Charge transfer with three strictly correlated electrons on 11 sites of a square lattice

A finite lattice model has three electrons, at most one per site. The sites are A (0,0), B (0,1), C (0,2), D (3,0), E (3,1), F (4,1), G (2,2), H (3,2), J (4,2), K (2,3), L (3,3):

  A     D
  B     E F
  C   G H J
      K L

The Coulomb pair energy 100/r is rounded to w = 100, 71, 50, 45, 35, 33, 32, 28, 25, 24, 24, 22 at squared distances r² = 1, 2, 4, 5, 8, 9, 10, 13, 16, 17, 18, 20. For 0 ≤ x ≤ 0.6 the mean occupations are ρ = A x, B 0.1, C 0.1, D 0.2, E 0.4, F 0.2, G 0.7 − x, H 0.6 − x, J 0.1 + x, K 0.3, L 0.3. A plan is a mixture of configurations (lists of occupied sites) with these means, and V(x) is the least mean repulsion of any plan.

The pair energies are
    B   C  D   E   F  G   H   J   K   L
A 100  50 33  32  24 35  28  22  28  24
B     100 32  33  25 45  32  24  35  28
C         28  32  24 50  33  25  45  32
D            100  71 45  50  45  32  33
E                100 71 100  71  45  50
F                    45  71 100  35  45
G                       100  50 100  71
H                           100  71 100
J                                45  71
K                                   100

Lower bounds. For a potential u on the sites, let c be the least of repulsion minus summed u over the 165 configurations. Averaging over a plan gives V(x) ≥ c + Σ u_i ρ_i(x), a line of slope u_A + u_J − u_G − u_H. Each u below is optimal at the stated x, and a configuration that attains c is in brackets.
1. At x = 0, u = (0, 14, 20, 29, 87, 53, 108, 117, 59, 69, 59) has c = 163 − 225 = −62 (AGH) and Σuρ = 244.7 − 166x, so V ≥ 182.7 − 166x.
2. At x = 0.6, u = (0, 3, 3, 27, 66, 53, 48, 72, 61, 36, 42) has c = 125 − 127 = −2 (AEJ) and Σuρ = 149.3 − 59x, so V ≥ 147.3 − 59x.
3. Lines 1 and 2 cross at x ≈ 0.33, where u = (0, 5, 5, 33, 85, 56, 84, 103, 59, 53, 57) has c = 106 − 142 = −36 (AEL) and Σuρ = 212.3 − 128x, so V ≥ 176.3 − 128x.
4. Lines 1 and 3 cross at x ≈ 0.17, where u = (0, 11, 11, 26, 85, 50, 92, 110, 58, 60, 58) has c = 107 − 150 = −43 (AGJ) and Σuρ = 223 − 144x, so V ≥ 180 − 144x.
5. Lines 2 and 3 cross at x ≈ 0.42, where u = (0, 5, 5, 33, 72, 56, 71, 90, 59, 53, 57) has c = 106 − 129 = −23 (AEL) and Σuρ = 190.2 − 102x, so V ≥ 167.2 − 102x.
6. Lines 1 and 4 cross at x ≈ 0.12, where u = (0, 12, 12, 27, 85, 51, 98, 111, 55, 61, 55) has c = 163 − 209 = −46 (AGH) and Σuρ = 227.5 − 154x, so V ≥ 181.5 − 154x.
7. Lines 3 and 4 cross at x ≈ 0.23, where u = (0, 5, 6, 30, 85, 54, 86, 104, 57, 55, 57) has c = 106 − 142 = −36 (AEL) and Σuρ = 213.8 − 133x, so V ≥ 177.8 − 133x.
8. Lines 2 and 5 cross at x ≈ 0.46, where u = (0, 5, 5, 33, 72, 59, 56, 75, 62, 38, 45) has c = 106 − 117 = −11 (AEL) and Σuρ = 163.5 − 69x, so V ≥ 152.5 − 69x.
9. Lines 5 and 8 cross at x ≈ 0.45, where u = (0, 5, 5, 33, 72, 59, 68, 87, 62, 50, 57) has c = 106 − 129 = −23 (AEL) and Σuρ = 186.3 − 93x, so V ≥ 163.3 − 93x.
10. Lines 2 and 8 cross at x = 0.52, where u = (0, 5, 5, 27, 66, 53, 50, 74, 61, 38, 44) has c = 106 − 110 = −4 (AEL) and Σuρ = 153.5 − 63x, so V ≥ 149.5 − 63x.

Upper bounds. At both ends, and wherever the highest line changes, a plan attains it:
x = 0: 0.3 EGL + 0.2 DHK + 0.1 BGH + 0.1 CGH + 0.1 EGJ + 0.1 FGH + 0.1 FHK costs 0.3·192 + 0.2·153 + 0.1·177 + 0.1·183 + 0.1·192 + 0.1·216 + 0.1·177 = 182.7.
Lines 1 and 6, x = 1.2/12 = 0.1: 0.3 EGL + 0.2 DHK + 0.1 AGH + 0.1 BGJ + 0.1 CFH + 0.1 EGJ + 0.1 FHK costs 0.3·192 + 0.2·153 + 0.1·163 + 0.1·119 + 0.1·128 + 0.1·192 + 0.1·177 = 166.1.
Lines 6 and 4, x = 1.5/10 = 0.15: 0.3 EGL + 0.2 DHK + 0.15 AGJ + 0.1 CFH + 0.1 EGJ + 0.05 BFH + 0.05 BHK + 0.05 FHK costs 0.3·192 + 0.2·153 + 0.15·107 + 0.1·128 + 0.1·192 + 0.05·128 + 0.05·138 + 0.05·177 = 158.4.
Lines 4 and 7, x = 2.2/11 = 0.2: 0.2 AGJ + 0.2 DHK + 0.2 EGL + 0.1 BEL + 0.1 CFH + 0.1 EGJ + 0.1 FHK costs 0.2·107 + 0.2·153 + 0.2·192 + 0.1·111 + 0.1·128 + 0.1·192 + 0.1·177 = 151.2.
Lines 7 and 3, x = 1.5/5 = 0.3: 0.2 AGJ + 0.2 DHK + 0.1 AEL + 0.1 BEL + 0.1 CFH + 0.1 EGJ + 0.1 EJK + 0.1 FGL costs 0.2·107 + 0.2·153 + 0.1·106 + 0.1·111 + 0.1·128 + 0.1·192 + 0.1·161 + 0.1·161 = 137.9.
Lines 3 and 5, x = 9.1/26 = 0.35: 0.2 AGJ + 0.175 EJK + 0.15 AEL + 0.125 DHK + 0.1 CFH + 0.075 BEL + 0.075 DGJ + 0.075 FGL + 0.025 BFH costs 0.2·107 + 0.175·161 + 0.15·106 + 0.125·153 + 0.1·128 + 0.075·111 + 0.075·140 + 0.075·161 + 0.025·128 = 131.5.
Lines 5 and 9, x = 3.9/9 = 13/30: 7/30 AEL + 0.2 AGJ + 1/6 DJK + 2/15 EJK + 0.1 CFH + 1/15 BFH + 1/30 BEL + 1/30 DGJ + 1/30 FGL costs (7/30)·106 + 0.2·107 + (1/6)·122 + (2/15)·161 + 0.1·128 + (1/15)·128 + (1/30)·111 + (1/30)·140 + (1/30)·161 = 123.
Lines 9 and 8, x = 10.8/24 = 0.45: 0.2 AEL + 0.2 AGJ + 0.15 DJK + 0.15 EJK + 0.1 CFH + 0.05 AFL + 0.05 BEL + 0.05 BFH + 0.05 DGJ costs 0.2·106 + 0.2·107 + 0.15·122 + 0.15·161 + 0.1·128 + 0.05·93 + 0.05·111 + 0.05·128 + 0.05·140 = 121.45.
Lines 8 and 10, x = 3/6 = 0.5: 0.2 AEL + 0.2 AGJ + 0.2 DJK + 0.1 AFL + 0.1 BFH + 0.1 CEJ + 0.1 EJK costs 0.2·106 + 0.2·107 + 0.2·122 + 0.1·93 + 0.1·128 + 0.1·128 + 0.1·161 = 118.
Lines 10 and 2, x = 2.2/4 = 0.55: 0.2 DJK + 0.15 AEL + 0.15 AFL + 0.15 AGJ + 0.1 BEJ + 0.1 CEJ + 0.05 AFH + 0.05 AJK + 0.05 EJK costs 0.2·122 + 0.15·106 + 0.15·93 + 0.15·107 + 0.1·128 + 0.1·128 + 0.05·123 + 0.05·95 + 0.05·161 = 114.85.
x = 0.6: 0.2 AFL + 0.2 DJK + 0.1 AEJ + 0.1 AEL + 0.1 AGJ + 0.1 AJK + 0.1 BEJ + 0.1 CEJ costs 0.2·93 + 0.2·122 + 0.1·125 + 0.1·106 + 0.1·107 + 0.1·95 + 0.1·128 + 0.1·128 = 111.9.
Mixing neighbouring plans attains it in between, so V is exact throughout. Its greatest sag below its end-to-end chord is 9.9, and relative to that the largest gap was 62% with 2 lines, 18% with 3 or 4, 5.8% with 5 to 7 and 1.2% with 8 or 9.

At a kink two potentials are optimal, so their difference stops a combination of counts n from fluctuating:
x | slope | in every optimal plan
0.1 | −166 → −154 | n(A) − n(JL) − 2n(H) − 3n(CK) − 4n(G) = −5, and also n(CGK) = 1
0.15 | −154 → −144 | 4n(JL) + n(AE) − 5n(G) = 0, and also n(GH) = 1
0.2 | −144 → −133 | 10n(DF) + 6n(AE) + 5n(JL) + n(CK) = 11, and also n(BGH) = 1
0.3 | −133 → −128 | 3n(D) + 2n(FJ) − n(CH) − 2n(GK) = 0
0.35 | −128 → −102 | n(EGH) = 1
13/30 | −102 → −93 | n(FJ) − n(GHK) = 0
0.45 | −93 → −69 | n(GHKL) = 1
0.5 | −69 → −63 | 6n(ABCK) + 5n(HJL) = 11
0.55 | −63 → −59 | n(ADEFJ) = 2
For any bias b between −128 and −102, V(x) − bx is least at x = 0.35.